Exact dimer ground states of a spin-(1, 1, ½, ½) chain with two dimers per cell

Each cell n ∈ ℤ has spins aₙ, bₙ, cₙ and dₙ of lengths 1, 1, ½ and ½ (ħ = 1), in that order. With Tₙ = aₙ + bₙ and Uₙ = cₙ + dₙ,

H = D + λV, D = Σₙ [0.5 Tₙ² + 0.5 Uₙ²], V = Σₙ [cₙ·Tₙ + aₙ₊₁·Uₙ + 2 bₙ₊₁·Uₙ].

Singlets on these dimers have energy 0. Bracket the range −λ₋ ≤ λ ≤ λ₊ in which no state is lower.

Bounds are rounded outwards (lower ones down, upper ones up), but values after ≈ are rounded to the nearest. Percentages come from the printed bounds.

If C is a spin, or a sum of spins, outside a dimer of total spin T, and has length at most ℓ, then −r T²/2 ≤ C·T ≤ ℓ T²/2, with r = 1 for ℓ = ½ and ℓ + 1 otherwise, the triplet being the worst case. H ≥ 0 as long as each dimer's term in D pays for its terms in λV.

For λ > 0, the terms of V, grouped by dimer, obey cₙ·Tₙ ≥ −Tₙ²/2 and (aₙ₊₁ + bₙ₊₁)·Uₙ + bₙ₊₁·Uₙ ≥ −(3 + 2) Uₙ²/2, so λ₊ ≥ 1/5. H is also the sum of the translates of

0.5 T₂² + 0.5 U₁² + λ[c₂·T₂ + a₂·U₁ + 2 b₂·U₁],

which on c₁…c₂ first turns negative at |λ| = 0.5387 for total spin ½, 0.7448 for 3/2 and 3.6324 for 5/2 (and no sooner for any other), so λ₊ ≥ 0.538.

Any state with ⟨λV⟩ < 0 wins once |λ| > ⟨D⟩/|⟨V⟩|. Trial states that gained little or nothing are left out. As a product state that repeats every two cells, couple a₁ with c₁ to total spin ½, pointing up, so that ⟨a₁·c₁⟩ = −1, ⟨aᶻ₁⟩ = 2/3 and ⟨cᶻ₁⟩ = −1/6; couple d₁ + a₂ (spin 3/2) with b₂ to total spin ½, pointing up, so that ⟨d₁·b₂⟩ = −5/6, ⟨a₂·b₂⟩ = −5/3, ⟨dᶻ₁⟩ = 5/18, ⟨aᶻ₂⟩ = 5/9 and ⟨bᶻ₂⟩ = −1/3; couple c₂ + d₂ (spin 1) with b₃ to a singlet, so that, for example, ⟨c₂·b₃⟩ = −1. Per cell this has ⟨D⟩ = 109/54 and ⟨V⟩ = −83/27, so λ₊ ≤ 109/166 ≈ 0.6566. The best state of a finite run, with singlets elsewhere, gives λ₊ ≤ 0.6202 on c₁…d₂ (total spin 0), 0.5959 on c₁…b₃ (0) and 0.5887 on c₁…d₃ (0). Matrix-product states of bond dimension χ give λ₊ ≤ 1.7652/3.1296 ≤ 0.5641 (χ = 8) and 1.6807/2.9865 ≤ 0.5628 (χ = 16). Sharing each term among its copies in a cluster, equally or optimally, gives these lower bounds on λ₊:

best cluster tried of each length | equal shares | optimized | short of 0.5628 by | time
c₁…c₂ | 0.538 | 0.538 | 4.4% | 0.02 s
b₁…c₂ | 0.538 | 0.538 | 4.4% | 0.03 s
a₁…c₂ | 0.435 | 0.545 | 3.2% | 0.08 s
c₁…b₃ | 0.508 | 0.549 | 2.5% | 0.2 s
c₁…c₃ | 0.538 | 0.5547 | 1.4% | 0.7 s
b₁…c₃ | 0.538 | 0.5547 | 1.4% | 7 s

So 0.5547 ≤ λ₊ ≤ 0.5628. The lower bound comes from the row c₁…c₃, and the upper from the state with χ = 16, by separate certificates that are not printed.

For λ < 0, the terms of −V, grouped by dimer, obey −cₙ·Tₙ ≥ −(1/2) Tₙ²/2 and −(aₙ₊₁ + bₙ₊₁)·Uₙ − bₙ₊₁·Uₙ ≥ −(2 + 1) Uₙ²/2, so λ₋ ≥ 1/3. H is also the sum of the translates of

0.5 T₂² + 0.5 U₁² + λ[c₂·T₂ + a₂·U₁ + 2 b₂·U₁],

which on c₁…c₂ first turns negative at |λ| = 2.0852 for total spin ½, 1.4410 for 3/2, 0.92796 for 5/2 and 1.0000 for 7/2, so λ₋ ≥ 0.927.

As a product state that repeats every cell, point a₁, b₁, c₁, d₁ up. Per cell this has ⟨D⟩ = 4 and ⟨V⟩ = 4, so λ₋ ≤ 1. Finite runs give λ₋ ≤ 0.9843 on c₁…d₃ (total spin 4). Matrix-product states give λ₋ ≤ 2.0837/2.2391 ≤ 0.9306 (χ = 8). Clusters give these lower bounds on λ₋:

best cluster tried of each length | equal shares | optimized | short of 0.9306 by | time
c₁…c₂ | 0.9279 | 0.9279 | 0.29% | 0.03 s
b₁…c₂ | 0.9279 | 0.9279 | 0.29% | 0.03 s
a₁…c₂ | 0.714 | 0.9290 | 0.17% | 0.08 s
c₁…b₃ | 0.838 | 0.9292 | 0.15% | 0.2 s
c₁…c₃ | 0.9279 | 0.9294 | 0.13% | 0.5 s
b₁…c₃ | 0.9279 | 0.9294 | 0.13% | 5 s

So 0.9294 ≤ λ₋ ≤ 0.9306. The lower bound comes from the row c₁…c₃, and the upper from the state with χ = 8, by separate certificates that are not printed.